The vorticity at which a superconducting disc nucleates in a non-uniform field

The linearized Ginzburg–Landau operator H = (−i∇ − A)² − 6r² acts on the continuum disc r < 1, with ∂ψ/∂r = 0 at r = 1. The field is B = 10 + 12r², so A_φ = 5r + 3r³. Which angular factor e^(imφ) has the lowest level E, and what is E?

Bounds are rounded outwards (lower ones down, upper ones up). Gaps come from the printed numbers.

The enclosed flux is Φ = 5r² + 3r⁴ quanta, and sector m has the potential (m − Φ)²/r² − 6r². Since 0 ≤ Φ ≤ 8, any m < 0 or m > 8 has a higher potential everywhere than the nearer of those two, and can't be lowest. Put x = r² and write the radial function as r^|m| f(x). For f > 0 obeying the boundary conditions, a sector's lowest level lies within the range of Hf/f (Barta). When its numerator and denominator are expanded in x^j(1 − x)^(n − j), with n the larger degree, Hf/f is a weighted mean of the ratios of their coefficients. Numerical solutions suggest separating the sectors at 5.01.

m = 5: Hf = −4x f″ − 24f′ − (50 + 11x − 30x² − 9x³)f, with f′(1) = −(5/2)f(1).
  f = 111 − 254x + 229x² − 74x³ − 24x⁴ + 26x⁵ − 6x⁶, f′ = −254 + 458x − 222x² − 96x³ + 130x⁴ − 36x⁵,
  Hf/f = (546 − 1345x + 1778x² − 1984x³ + 1398x⁴ + 389x⁵ − 1372x⁶ + 630x⁷ + 54x⁸ − 54x⁹)/(111 − 254x + 229x² − 74x³ − 24x⁴ + 26x⁵ − 6x⁶).
The ratios are 546/111 ≈ 4.92, 3569/745 ≈ 4.79, 10674/2193 ≈ 4.87, 18666/3741 ≈ 4.99, 20308/4103 ≈ 4.95, 14495/3017 ≈ 4.80, 7258/1493 ≈ 4.86, 2402/481 ≈ 4.99, 440/92 ≈ 4.78, 40/8 ≈ 5.00, all below 5.01.

m = 0: Hf = −4x f″ − 4f′ + (19x + 30x² + 9x³)f, with f′(1) = 0.
  f = 4 − 6x + 3x², f′ = −6 + 6x,
  Hf/f = (24 + 28x + 6x² − 87x³ + 36x⁴ + 27x⁵)/(4 − 6x + 3x²).
The ratios are 24/4 ≈ 6.00, 148/14 ≈ 10.57, 358/19 ≈ 18.84, 339/13 ≈ 26.08, 112/5 ≈ 22.40, 34/1 ≈ 34.00, all above 5.01.

m = 1: Hf = −4x f″ − 8f′ − (10 − 13x − 30x² − 9x³)f, with f′(1) = −½f(1).
  f = 15 − 29x + 20x² − 4x³, f′ = −29 + 40x − 12x²,
  Hf/f = (82 + 5x + 65x² − 435x³ + 287x⁴ + 60x⁵ − 36x⁶)/(15 − 29x + 20x² − 4x³).
The ratios are 82/15 ≈ 5.47, 497/61 ≈ 8.15, 1320/100 ≈ 13.20, 1515/86 ≈ 17.62, 652/43 ≈ 15.16, 106/13 ≈ 8.15, 28/2 ≈ 14.00, all above 5.01.

m = 2: Hf = −4x f″ − 12f′ − (20 − 7x − 30x² − 9x³)f, with f′(1) = −f(1).
  f = 8 − 17x + 15x² − 6x³ + x⁴, f′ = −17 + 30x − 18x² + 4x³,
  Hf/f = (44 − 84x + 181x² − 309x³ + 235x⁴ − 38x⁵ − 24x⁶ + 9x⁷)/(8 − 17x + 15x² − 6x³ + x⁴).
The ratios are 44/8 ≈ 5.50, 224/39 ≈ 5.74, 601/81 ≈ 7.42, 876/94 ≈ 9.32, 669/67 ≈ 9.99, 287/30 ≈ 9.57, 78/8 ≈ 9.75, 14/1 ≈ 14.00, all above 5.01.

m = 3: Hf = −4x f″ − 16f′ − (30 − x − 30x² − 9x³)f, with f′(1) = −(3/2)f(1).
  f = 20 − 45x + 43x² − 20x³ + 4x⁴, f′ = −45 + 86x − 60x² + 16x³,
  Hf/f = (120 − 350x + 705x² − 975x³ + 745x⁴ − 209x⁵ − 60x⁶ + 36x⁷)/(20 − 45x + 43x² − 20x³ + 4x⁴).
The ratios are 120/20 ≈ 6.00, 490/95 ≈ 5.16, 1125/193 ≈ 5.83, 1500/220 ≈ 6.82, 1095/154 ≈ 7.11, 496/67 ≈ 7.40, 122/17 ≈ 7.18, 12/2 ≈ 6.00, all above 5.01.

m = 4: Hf = −4x f″ − 20f′ − (40 + 5x − 30x² − 9x³)f, with f′(1) = −2f(1).
  f = 152 − 343x + 308x² − 94x³ − 46x⁴ + 51x⁵ − 17x⁶ + 2x⁷, f′ = −343 + 616x − 282x² − 184x³ + 255x⁴ − 102x⁵ + 14x⁶,
  Hf/f = (780 − 1824x + 1851x² − 814x³ − 717x⁴ + 2222x⁵ − 2417x⁶ + 1121x⁷ − 61x⁸ − 93x⁹ + 18x¹⁰)/(152 − 343x + 308x² − 94x³ − 46x⁴ + 51x⁵ − 17x⁶ + 2x⁷).
The ratios are 780/152 ≈ 5.132, 5976/1177 ≈ 5.077, 20535/4061 ≈ 5.057, 41930/8262 ≈ 5.075, 55997/11028 ≈ 5.078, 51218/10135 ≈ 5.054, 32994/6520 ≈ 5.060, 14883/2910 ≈ 5.114, 4435/866 ≈ 5.121, 782/156 ≈ 5.013, 66/13 ≈ 5.077, all above 5.01.

m = 6: Hf = −4x f″ − 28f′ − (60 + 17x − 30x² − 9x³)f, with f′(1) = −3f(1).
  f = 18 − 44x + 44x² − 21x³ + 4x⁴, f′ = −44 + 88x − 63x² + 16x³,
  Hf/f = (152 − 482x + 916x² − 1286x³ + 1041x⁴ − 302x⁵ − 69x⁶ + 36x⁷)/(18 − 44x + 44x² − 21x³ + 4x⁴).
The ratios are 152/18 ≈ 8.44, 582/82 ≈ 7.10, 1216/158 ≈ 7.70, 1384/169 ≈ 8.19, 737/110 ≈ 6.70, 227/44 ≈ 5.16, 58/10 ≈ 5.80, 6/1 ≈ 6.00, all above 5.01.

m = 7: Hf = −4x f″ − 32f′ − (70 + 23x − 30x² − 9x³)f, with f′(1) = −(7/2)f(1).
  f = 42 − 103x + 102x² − 48x³ + 9x⁴, f′ = −103 + 204x − 144x² + 36x³,
  Hf/f = (356 − 1100x + 2249x² − 3282x³ + 2607x⁴ − 729x⁵ − 162x⁶ + 81x⁷)/(42 − 103x + 102x² − 48x³ + 9x⁴).
The ratios are 356/42 ≈ 8.48, 1392/191 ≈ 7.29, 3125/366 ≈ 8.54, 3923/387 ≈ 10.14, 2429/247 ≈ 9.83, 866/96 ≈ 9.02, 210/21 ≈ 10.00, 20/2 ≈ 10.00, all above 5.01.

m = 8: Hf = −4x f″ − 36f′ − (80 + 29x − 30x² − 9x³)f, with f′(1) = −4f(1).
  f = 23 − 55x + 52x² − 23x³ + 4x⁴, f′ = −55 + 104x − 69x² + 16x³,
  Hf/f = (140 − 427x + 1161x² − 1879x³ + 1412x⁴ − 338x⁵ − 87x⁶ + 36x⁷)/(23 − 55x + 52x² − 23x³ + 4x⁴).
The ratios are 140/23 ≈ 6.09, 553/106 ≈ 5.22, 1539/205 ≈ 7.51, 2421/217 ≈ 11.16, 1866/137 ≈ 13.62, 769/52 ≈ 14.79, 180/11 ≈ 16.36, 18/1 ≈ 18.00, all above 5.01.

So the ground state has m = 5. Polynomials fitted to flatten Hf/f about the numerical energies, checked exactly, for it and for m = 4, which lies about 0.171 higher:
degree | E ≥ | E ≤ | m = 4 level ≥ | ≤ | E's gap/splitting | seconds
3 | 2.2 | 7.6 | 2.6 | 7.4 | 32 | 0.01
4 | 4.64 | 5.22 | 4.85 | 5.34 | 3.4 | 0.01
6 | 4.890 | 4.915 | 5.063 | 5.085 | 0.15 | 0.02
8 | 4.90222 | 4.90272 | 5.07368 | 5.07410 | 0.0029 | 0.03
11 | 4.90247338 | 4.90247393 | 5.07388961 | 5.07389006 | 3.2e-6 | 0.06

The candidate sectors' lowest levels are about 10.721 (m = 0), 10.368 (m = 1), 8.673 (m = 2), 6.546 (m = 3), 5.0739 (m = 4), 4.9025 (m = 5), 6.362 (m = 6), 9.626 (m = 7) and 14.791 (m = 8). The commutator bound H ≥ B − 6r² would claim 10, which is false here: it omits a boundary term.

The lowest sector as B is scaled:
factor | m | lower | upper
0.3 | 1 | −1.5661 | −1.5660
0.55 | 2 | 0.4567 | 0.4568
0.85 | 4 | 3.3452 | 3.3453
1 | 5 | 4.9024 | 4.9025
1.1 | 5 | 5.8547 | 5.8548